3 to 7 fermions held together by springs and a Gaussian core in one dimension

N identical fermions move in the one-dimensional continuum at zero total momentum, with H = Σpᵢ²/2m + Σv(rᵢⱼ) over all pairs and v(r) = r² + 8 exp(−(r/0.5)²). Units are ħ = m = 1. All have the same spin. Bound the bottom E of the spectrum for N = 3, 4, 6 and 7.

Bounds are rounded outwards (lower ones down, upper ones up), with each boson energy in the summary rounded up. Gaps come from the printed numbers.

Pairs. At zero total momentum H is the sum over pairs of ap² + v with a = 2/N (Hall–Post), so an even pair is above that operator's lowest even level, and an odd pair above its lowest odd one. Here every pair is odd.
Stars. H is also half the sum, over each choice of a central particle, of the others moving independently around it in ap² + v with a = 1/(N − 1) (Lévy-Leblond). They must fill its levels by Pauli's rule. Let Fₙ be the sum of the lowest n, and F′ₙ the same for particles that must vanish at the centre, which see each odd level twice. A spin state with n particles then contributes [(N − n)Fₙ + nF′ₙ₋₁]/2.
Upper bounds come from determinants of oscillator orbitals, the lowest being exp(−r²/2s). With Q quanta, their internal kinetic energy is (Q + (1/2)(N − 1))/2s, and their potential energy is a sum of Talmi integrals Iₖ, the means of v in the densities r²ᵏ exp(−r²/2s). As v is convex in r², any tangent α + λr² lies below it, and that solvable problem bounds E from the same side (envelope theory).

N = 3. At a = 2/3 the even and odd levels are at least 2.891 and 3.076. So E ≥ 3 × 3.076 ≥ 9.228. At a = 1/2 the lowest states are at or above 2.709, 2.811 and 5.389, so E ≥ 1.5 F′₂ = 1.5 × 5.622 ≥ 8.433. The determinant has Q = 3 and ⟨H⟩ = 2/s + (27/8)I₁ − (9/4)I₂ + (15/8)I₃. At s = 0.517, I₀, I₁, … ≈ 4.04702, 2.23831, 2.71882, 3.64506, so ⟨H⟩ ≈ 3.8685 + 8.2714 and E ≤ 12.140. The tangent at r = 1.29 has α ≈ 0.07875 and λ ≈ 0.9589, so E ≥ 3α + 4√(6λ) ≥ 9.830.

N = 4. At a = 1/2 the even and odd levels are at least 2.709 and 2.811. So E ≥ 6 × 2.811 ≥ 16.86. At a = 1/3 the lowest states are at or above 2.466, 2.504, 4.764 and 4.915, so E ≥ 2 F′₃ = 2 × 9.923 ≥ 19.84. The determinant has Q = 6 and ⟨H⟩ = 3.75/s + (475/64)I₁ − (159/16)I₂ + (465/32)I₃ − (175/16)I₄ + (315/64)I₅. At s = 0.445, I₀, I₁, … ≈ 4.191, 2.157, 2.405, 3.155, 4.014, 4.897, so ⟨H⟩ ≈ 8.43 + 18.15 and E ≤ 26.58. The tangent at r = 1.34 has α ≈ 0.04974 and λ ≈ 0.9757, so E ≥ 6α + 7.5√(8λ) ≥ 21.25.

N = 6. At a = 1/3 the even and odd levels are at least 2.466 and 2.504. So E ≥ 15 × 2.504 ≥ 37.56. At a = 1/5 the lowest states are at or above 2.194, 2.202, 4.068, 4.108, 5.757 and 5.893, so E ≥ 3 F′₅ = 3 × 18.513 ≥ 55.53. The determinant has Q = 15 and ⟨H⟩ = 8.75/s + ⟨V⟩. At s = 0.354, ⟨H⟩ ≈ 24.72 + 51.30 and E ≤ 76.02. The tangent at r = 1.43 has α ≈ 0.02059 and λ ≈ 0.9910, so E ≥ 15α + 17.5√(12λ) ≥ 60.65.

N = 7. At a = 2/7 the even and odd levels are at least 2.379 and 2.404. So E ≥ 21 × 2.404 ≥ 50.48. At a = 1/6 the lowest states are at or above 2.107, 2.112, 3.844, 3.866, 5.421, 5.504 and 6.862, so E ≥ 3.5 F′₆ = 3.5 × 22.964 ≥ 80.37. The determinant has Q = 21 and ⟨H⟩ = 12/s + ⟨V⟩. At s = 0.324, ⟨H⟩ ≈ 37.037 + 75.124 and E ≤ 112.17. The tangent at r = 1.47 has α ≈ 0.01360 and λ ≈ 0.9944, so E ≥ 21α + 24√(14λ) ≥ 89.83.

Summary. The first bound puts every pair in the even level. The gap is between the best lower bound and the upper one, relative to the trial state's kinetic energy.
N | no Pauli rule | parity | stars | envelope | upper bound | gap
3 | 8.673 | 9.228 | 8.433 | 9.830 | 12.140 | 60% (envelope)
4 | 16.25 | 16.86 | 19.84 | 21.25 | 26.58 | 63% (envelope)
6 | 36.99 | 37.56 | 55.53 | 60.65 | 76.02 | 62% (envelope)
7 | 49.95 | 50.48 | 80.37 | 89.83 | 112.17 | 60% (envelope)
Subtracting the energy of a Gaussian state of as many bosons proves that antisymmetry costs at least 60.65 − 55.90 = 4.75 for N = 6 and 89.83 − 78.05 = 11.78 for N = 7; for the rest it proves nothing.